Bounds on He₄H₂⁸⁺ (line, R = 1.25 bohr) carried over from other molecules

Two electrons move in the continuum around fixed nuclei: He(1), H(1), He(2), He(3), H(2) and He(4) lie on a line in that order, with spacing R, where R = 1.25. In atomic units Ĥ = h₁ + h₂ + 1/r₁₂, with h = −∇²/2 − 2/r_He(1) − 1/r_H(1) − 2/r_He(2) − 2/r_He(3) − 1/r_H(2) − 2/r_He(4). Energies omit the nuclear repulsion, 4·2/1.25 + 4/1.25 + 2·2/2.5 + 2·4/2.5 + 1/3.75 + 2·4/3.75 + 2·2/5 + 4/6.25 = 18.24. The point group is D∞h, of whose rotations about the z axis only multiples of 45° are used to sort the states. How well do certified results for other charges and sizes bound the energy E of its lowest singlet and triplet, with no new integral?

Bounds are rounded outwards (lower ones down, upper ones up), with L/κ and its weighted sum rounded down and the cost of missing charge up. Percentages come from the printed numbers.

Let another molecule have the certified lower bound L, and fit on some of these centres when enlarged κ times. Scaling gives κT − ΣZ/r + 1/r₁₂ ≥ L/κ with its charges Z, where T is the kinetic energy. Averaging over equivalent placings shares those charges out. From a library of solved molecules of comparable charge and size, a linear program picks some, with weights w that use no more repulsion than Ĥ has (Σw ≤ 1), and leave a share t = 1 − Σwκ ≥ 0 of T. If charges totalling z are missing once w is rounded down, they and tT are bounded like a hydrogenic atom, which costs z²/t for singlets and 5z²/(8t) for triplets. Then E is at least Σ wL/κ less that cost. Each row names a molecule, its charges and the centres that it is put on, and κ is the first two centres' distance here over that in the molecule (rounded up if irrational).

singlets of diatomics | L | κ | Z at He(1) | Z at H(1) | Z at He(2) | L/κ | w
C₂¹⁰⁺ (6, 6) on He(1), H(1) | −44.857 | 1.25/1.25 = 1 | 3 | 3 | 0 | −44.857 | 5/18
C₂¹⁰⁺ (6, 6) on H(1), He(2) | −44.857 | 1.25/1.25 = 1 | 0 | 3 | 3 | −44.857 | 1/18
C₂¹⁰⁺ (6, 6) on He(2), He(3) | −44.857 | 1.25/1.25 = 1 | 0 | 0 | 6 | −44.857 | 1/9
N₂¹²⁺ (7, 7) on He(1), He(2) | −57.682 | 2.5/1.5 = 5/3 | 3.5 | 0 | 3.5 | −34.610 | 1/3
weighted sum |  | 1 | 2 | 1 | 2 | −31.4732 | 7/9

No charge is missing, so E ≥ −31.4732.

singlets of up to four centres | L | κ | Z at He(1) | Z at H(1) | Z at He(2) | L/κ | w
Be₄¹⁴⁺ (4, 4, 4, 4) on He(1), H(1), He(3), H(2) | −35.017 | 1.25/0.8 = 1.5625 | 2 | 4 | 2 | −22.411 | 0.156
LiHe₂H⁶⁺ (3, 1, 2, 2) on He(1), H(1), He(2), He(3) | −9.972 | 1.25/2 = 0.625 | 1.5 | 0.5 | 2 | −15.956 | 0.745
Be₂⁶⁺ (4, 4) on He(1), He(4) | −18.805 | 6.25/2.5 = 2.5 | 4 | 0 | 0 | −7.522 | 0.048
O₂¹⁴⁺ (8, 8) on He(1), He(2) | −76.025 | 2.5/1.25 = 2 | 4 | 0 | 4 | −38.013 | 0.048
weighted sum |  | 0.925375 | 1.8135 | 0.9965 | 1.994 | −17.5691 | 0.997

With z = 2·0.1865 + 2·0.0035 + 2·0.006 and t = 0.074625, E ≥ −17.5691 − 2.0592 = −19.6283.

singlets of up to six centres | L | κ | Z at He(1) | Z at H(1) | Z at He(2) | L/κ | w
He₅H⁹⁺ (2, 2, 2, 2, 1, 2) on He(1), H(1), He(2), He(3), H(2), He(4) | −13.462 | 1.25/1.25 = 1 | 2 | 1.5 | 2 | −13.462 | 1
weighted sum |  | 1 | 2 | 1.5 | 2 | −13.4620 | 1

No charge is missing (and a surplus only lowers the bound), so E ≥ −13.4620. From above, the library's best singlet trial function for this shape, that of He₅H⁹⁺ (2, 2, 2, 2, 2, 1) on He(1), H(1), He(2), He(3), H(2), He(4), with κ = 1, has T ≤ 3.988, 1/r₁₂ ≤ 0.694 and Σ1/r ≥ 0.907 at He(1), 1.920 at H(1), 2.589 at He(2), 2.337 at He(3), 1.204 at H(2) and 0.638 at He(4), so E ≤ 3.988 + (0.694 − 2·0.907 − 1.920 − 2·2.589 − 2·2.337 − 1.204 − 2·0.638) ≤ −11.384.

triplets of diatomics | L | κ | Z at He(1) | Z at H(1) | Z at He(2) | L/κ | w
C₂¹⁰⁺ (6, 6) on He(1), H(1) | −44.837 | 1.25/1.25 = 1 | 3 | 3 | 0 | −44.837 | 5/18
C₂¹⁰⁺ (6, 6) on H(1), He(2) | −44.837 | 1.25/1.25 = 1 | 0 | 3 | 3 | −44.837 | 1/18
C₂¹⁰⁺ (6, 6) on He(2), He(3) | −44.837 | 1.25/1.25 = 1 | 0 | 0 | 6 | −44.837 | 1/9
N₂¹²⁺ (7, 7) on He(1), He(2) | −57.681 | 2.5/1.5 = 5/3 | 3.5 | 0 | 3.5 | −34.609 | 1/3
weighted sum |  | 1 | 2 | 1 | 2 | −31.4639 | 7/9

No charge is missing, so E ≥ −31.4639.

triplets of up to five centres | L | κ | Z at He(1) | Z at H(1) | Z at He(2) | L/κ | w
Be₄¹⁴⁺ (4, 4, 4, 4) on He(1), H(1), He(3), H(2) | −35.015 | 1.25/0.8 = 1.5625 | 2 | 4 | 2 | −22.410 | 0.154
LiHe₂H⁶⁺ (3, 1, 2, 2) on He(1), H(1), He(2), He(3) | −9.888 | 1.25/2 = 0.625 | 1.5 | 0.5 | 2 | −15.821 | 0.692
BeH₄⁶⁺ (4, 1, 1, 1, 1) on He(1), H(1), He(2), He(3), H(2) | −12.842 | 1.25/1.5 = 5/6 | 2 | 1 | 1 | −15.411 | 0.034
NeB¹³⁺ (10, 5) on He(1), He(2) | −76.907 | 2.5/1 = 2.5 | 5 | 0 | 2.5 | −30.763 | 0.108
Be₂⁶⁺ (4, 4) on He(1), He(4) | −18.805 | 6.25/2.5 = 2.5 | 4 | 0 | 0 | −7.522 | 0.01
weighted sum |  | 4783/4800 | 1.994 | 0.996 | 1.996 | −18.3209 | 0.998

With z = 2·0.006 + 2·0.004 + 2·0.004 and t = 17/4800, E ≥ −18.3209 − 0.1384 = −18.4593.

triplets of up to six centres | L | κ | Z at He(1) | Z at H(1) | Z at He(2) | L/κ | w
He₅H⁹⁺ (2, 2, 2, 2, 1, 2) on He(1), H(1), He(2), He(3), H(2), He(4) | −13.169 | 1.25/1.25 = 1 | 2 | 1.5 | 2 | −13.169 | 1
weighted sum |  | 1 | 2 | 1.5 | 2 | −13.1690 | 1

No charge is missing (and a surplus only lowers the bound), so E ≥ −13.1690. From above, the library's best triplet trial function for this shape, that of He₅H⁹⁺ (2, 2, 2, 2, 2, 1) on He(1), H(1), He(2), He(3), H(2), He(4), with κ = 1, has T ≤ 4.388, 1/r₁₂ ≤ 0.472 and Σ1/r ≥ 1.013 at He(1), 2.111 at H(1), 2.131 at He(2), 2.303 at He(3), 1.363 at H(2) and 0.672 at He(4), so E ≤ 4.388 + (0.472 − 2·1.013 − 2.111 − 2·2.131 − 2·2.303 − 1.363 − 2·0.672) ≤ −10.852.

Solving this system directly shows the losses. In brackets is each bound's distance from the direct upper bound, relative to the ionization energy (the ion's ground energy, from a separate trial function, less this level's upper bound: −6.441 + 11.867 = 5.426 for ¹Σg⁺, −6.441 + 11.352 = 4.911 for ³Σu⁺):

spin | direct enclosure | direct, without electron repulsion | carried lower bounds | carried upper bound
singlet | [−11.8673185, −11.8672324] | −12.886 (19%) | −31.4732 (361%), −19.6283 (143%), −13.4620 (29%) | −11.384 (8.9%)
triplet | [−11.352340, −11.352035] | −11.957 (12%) | −31.4639 (410%), −18.4593 (145%), −13.1690 (37%) | −10.852 (10%)